Anticommutation bounds for the Kitaev model on a ring of 5 linked triangles

With Pauli matrices X, Y, Z on 15 sites, H is the sum of
XᵢXⱼ on i–j = 1–15, 2–3, 4–6, 7–8, 9–10, 11–12, 13–14
YᵢYⱼ on i–j = 1–2, 3–4, 5–6, 7–9, 10–12, 13–15
2ZᵢZⱼ on i–j = 1–3, 4–5, 6–7, 8–9, 10–11, 12–13, 14–15
Bound its lowest eigenvalue E₀.

Bounds are rounded outwards (lower ones down, upper ones up). Percentages come from the printed bounds.

The 20 terms alone give E₀ ≥ −13×1 − 7×2 = −27. If strings P anticommute in pairs, (Σ cP)² = Σ c². Split H into such groups, and add up their minima:
  X₁X₁₅ + 2Z₁₄Z₁₅ ≥ −√5
  X₂X₃ + Y₃Y₄ + 2Z₁Z₃ ≥ −√6
  X₄X₆ + Y₅Y₆ + 2Z₄Z₅ ≥ −√6
  X₇X₈ + 2Z₆Z₇ ≥ −√5
  X₉X₁₀ + Y₇Y₉ + 2Z₈Z₉ ≥ −√6
  X₁₁X₁₂ + Y₁₀Y₁₂ + 2Z₁₀Z₁₁ ≥ −√6
  X₁₃X₁₄ + Y₁₃Y₁₅ + 2Z₁₂Z₁₃ ≥ −√6
  Y₁Y₂ ≥ −1
So E₀ ≥ −2×√5 − 5×√6 − 1 ≥ −17.720.

Halving some terms between two groups does better:
  X₁X₁₅ + 0.5Y₁₃Y₁₅ + 2Z₁₄Z₁₅ ≥ −√5.25
  X₂X₃ + Y₁Y₂ + 2Z₁Z₃ ≥ −√6
  0.5X₄X₆ + Y₃Y₄ + 2Z₄Z₅ ≥ −√5.25
  0.5X₄X₆ + Y₅Y₆ + 2Z₆Z₇ ≥ −√5.25
  X₇X₈ + Y₇Y₉ + 2Z₈Z₉ ≥ −√6
  X₉X₁₀ + 0.5Y₁₀Y₁₂ + 2Z₁₀Z₁₁ ≥ −√5.25
  X₁₁X₁₂ + 0.5Y₁₀Y₁₂ + Z₁₂Z₁₃ ≥ −1.5
  X₁₃X₁₄ + 0.5Y₁₃Y₁₅ + Z₁₂Z₁₃ ≥ −1.5
So E₀ ≥ −4×√5.25 − 2×√6 − 2×1.5 ≥ −17.065.

From above, take a stabilizer state with Z₁Z₃ = Z₄Z₅ = Z₆Z₇ = Z₈Z₉ = Z₁₀Z₁₁ = Z₁₂Z₁₃ = Z₁₄Z₁₅ = −1. The other 13 terms average 0, as each anticommutes with one of these (X₁X₁₅ with Z₁Z₃, X₂X₃ with Z₁Z₃, X₄X₆ with Z₄Z₅, X₇X₈ with Z₆Z₇, X₉X₁₀ with Z₈Z₉, X₁₁X₁₂ with Z₁₀Z₁₁, X₁₃X₁₄ with Z₁₂Z₁₃, Y₁Y₂ with Z₁Z₃, …). So E₀ ≤ −7×2 = −14.

A Lanczos vector on 32,768 states certifies E₀ ≤ −15.84983. Relative to that upper bound, the groups are 7.7% off and the stabilizer state 12%. A moment bound minimizes ⟨H⟩ requiring only ⟨O†O⟩ ≥ 0, for O in the span of 1 and:
  the 45 single Paulis (20 moments after symmetry): no gain over −27
  the 20 terms, knowing only which anticommute (Lovász): E₀ ≥ −16.894, 6.6% off
  the terms, with their true products (175 moments): E₀ ≥ −16.894, 6.6% off
  + all strings on a site or bond (280 moments, 0.1 s): E₀ ≥ −16.894, 6.6% off
  + products of touching terms (680 moments, 0.3 s): E₀ ≥ −15.955, 0.66% off
  + products of any two terms (2925 moments, 10 s): E₀ ≥ −15.8589, 0.057% off

Uncertified means of each type of term:
term | Lovász | last relaxation | a ground state
XX | −0.430 | −0.287 | −0.283
YY | −0.377 | −0.285 | −0.282
ZZ | −0.830 | −0.867 | −0.870